The one-dimensional exponential model of [He–He–H–H]²⁺

Four electrons on a continuous line repel by w(r) = exp(−r/2), in atomic units. Fixed nuclei of charges 2, 2, 1 and 1 at x = −4.75, −2.25, 0.75 and 4.75 attract each with v(x) = −2 exp(−|x + 4.75|/2) − 2 exp(−|x + 2.25|/2) − exp(−|x − 0.75|/2) − exp(−|x − 4.75|/2). E is the lowest singlet, and E′ the lowest triplet. Nuclear repulsion is not included.

Bounds, including those on v, orbital energies and Onsager's cost, are rounded outwards (lower ones down, upper ones up). Gaps and the percentage recovered come from the printed numbers.

Cutting the line at ±13 with Neumann conditions can only lower E, and v ≥ −0.043 outside. With one, two, three or four electrons out there, their repulsion dropped and the rest bounded as below, the energy is at least −5.155 − 0.043 = −5.198, −4.024 − 2 × 0.043 = −4.110, −2.279 − 3 × 0.043 = −2.408 or −4 × 0.043 = −0.172. So a lower bound for |x| < 13 holds on the whole line, up to −5.198.

At the nuclei, v(−4.75) = −2 − 2 exp(−1.25) − exp(−2.75) − exp(−4.75) = −2.646, v(−2.25) = −2 exp(−1.25) − 2 − exp(−1.5) − exp(−3.5) = −2.826, v(0.75) = −2 exp(−2.75) − 2 exp(−1.5) − 1 − exp(−2) = −1.709 and v(4.75) = −2 exp(−4.75) − 2 exp(−3.5) − exp(−2) − 1 = −1.213. Inside the cuts, orbitals 1 to 5 have energies of at least −2.279, −1.868, −1.402, −1.072, −0.855. Dropping w gives E ≥ −2 × 2.279 − 2 × 1.868 = −8.294.

Onsager: w is positive definite, so the four electrons with countercharges 1.2, 1.3, 0.7 and 0.2 at −4.75, −2.25, 0.75 and 4.75 have energy ≥ 0, self-terms included. In place of their repulsion, v becomes −0.8 exp(−|x + 4.75|/2) − 0.7 exp(−|x + 2.25|/2) − 0.3 exp(−|x − 0.75|/2) − 0.8 exp(−|x − 4.75|/2), at a cost of ½(4 + 1.2² + 1.3² + 0.7² + 0.2²)w(0) + 1.56w(2.5) + 0.91w(3) + 0.14w(4) + 0.84w(5.5) + 0.26w(7) + 0.24w(9.5) ≤ 4.563. The new levels inside the cuts give E ≥ −2 × 0.794 − 2 × 0.560 − 4.563 = −7.271, recovering 44% of w's effect (about 2.32).

A preliminary trial state gives E ≤ −5.97. Bazley's inequality w ≥ P[P(w + c)⁻¹P]⁻¹P − c holds for any projection P and shift c > 0. If P keeps the orbital products with energy under the cutoff −5.97 + 6c, all others stay at or above −5.97, and a finite matrix gives the bound. Projected singly, the pairs in the orbitals (1,1,2,2), even or odd under exchange, would trade means for harmonic means:
pair | number | ⟨w⟩ | 1/⟨1/(w + 0.02)⟩ − 0.02
(1,1) even | 1 | 0.593 | 0.486
(1,2) odd | 3 | 0.481 − 0.142 ≈ 0.339 | 0.272
(1,2) even | 1 | 0.481 + 0.142 ≈ 0.623 | 0.517
(2,2) even | 1 | 0.475 | 0.294
First order is about −8.294 + 0.593 + 3 × 0.339 + 0.623 + 0.475 ≈ −5.586. The cutoff −5.85 keeps 61 singlets and gives −6.011. The best trial state's main configurations in the first eight orbitals have these uncertified weights.
orbitals | energy | in that matrix's lowest state | in the best trial state
(1,1,2,3) | −2 × 2.279 − 1.868 − 1.402 = −7.828 | 0.2635 | 0.2677
(1,1,2,2) | −2 × 2.279 − 2 × 1.868 = −8.294 | 0.2659 | 0.2647
(1,1,2,4) | −2 × 2.279 − 1.868 − 1.072 = −7.498 | 0.2608 | 0.2576
(1,1,2,5) | −2 × 2.279 − 1.868 − 0.855 = −7.281 | 0.0890 | 0.0824
(1,2,2,3) | −2.279 − 2 × 1.868 − 1.402 = −7.417 | 0.0554 | 0.0543
(1,2,3,3) | −2.279 − 1.868 − 2 × 1.402 = −6.951 | 0.0074 | 0.0093
(1,2,3,5) | −2.279 − 1.868 − 1.402 − 0.855 = −6.404 | 0.0081 | 0.0089
all others | – | 0.0499 | 0.0551

Rayleigh–Ritz with walls at ±13 gives upper bounds, and gaps are relative to w's effect, 2.32.
c | cutoff | Neumann states | lower | upper | gap | time
0.02 | −5.85 | 61 | −6.011 | −5.972 | 1.7% | 0.14 s
0.15 | −5.07 | 169 | −5.990 | −5.976 | 0.60% | 0.26 s
0.3 | −4.17 | 467 | −5.9842 | −5.9779 | 0.27% | 0.54 s
0.5 | −2.97 | 1378 | −5.9817 | −5.9786 | 0.13% | 3.2 s
At the fixed cutoff −4.17, c = 0.015 gives −5.9890, c = 0.15 gives −5.9858, c = 0.3 gives −5.9842 and c = 0.33 gives only the omitted states' −4.17 − 6 × 0.33 = −6.15. Altogether −5.9817 ≤ E ≤ −5.9786.

The same method encloses the other state.
state | bound without w (inside the cuts) | main orbitals and weight | lower | upper | minus E
lowest triplet | −7.828 | (1,1,2,5), 34% | −5.9382 | −5.9320 | [0.0404, 0.0497]

Moving the four nuclei gives:
spacings | nuclear repulsion | that plus E | E′ − E
1.5, 2, 3 | 3.4376 | [−3.8904, −3.8824] | [0.1134, 0.1296]
2, 2.5, 3.5 | 2.5653 | [−4.0175, −4.0104] | [0.0664, 0.0805]
2.5, 3, 4 | 1.93317 | [−4.0486, −4.0454] | [0.0404, 0.0497]
3, 3.5, 4.5 | 1.4678 | [−4.0432, −4.0373] | [0.0218, 0.0374]
4, 4.5, 5.5 | 0.8599 | [−3.993, −3.982] | [0.0077, 0.0283]
So along this path the total has a local minimum between (2, 2.5, 3.5) and (3, 3.5, 4.5).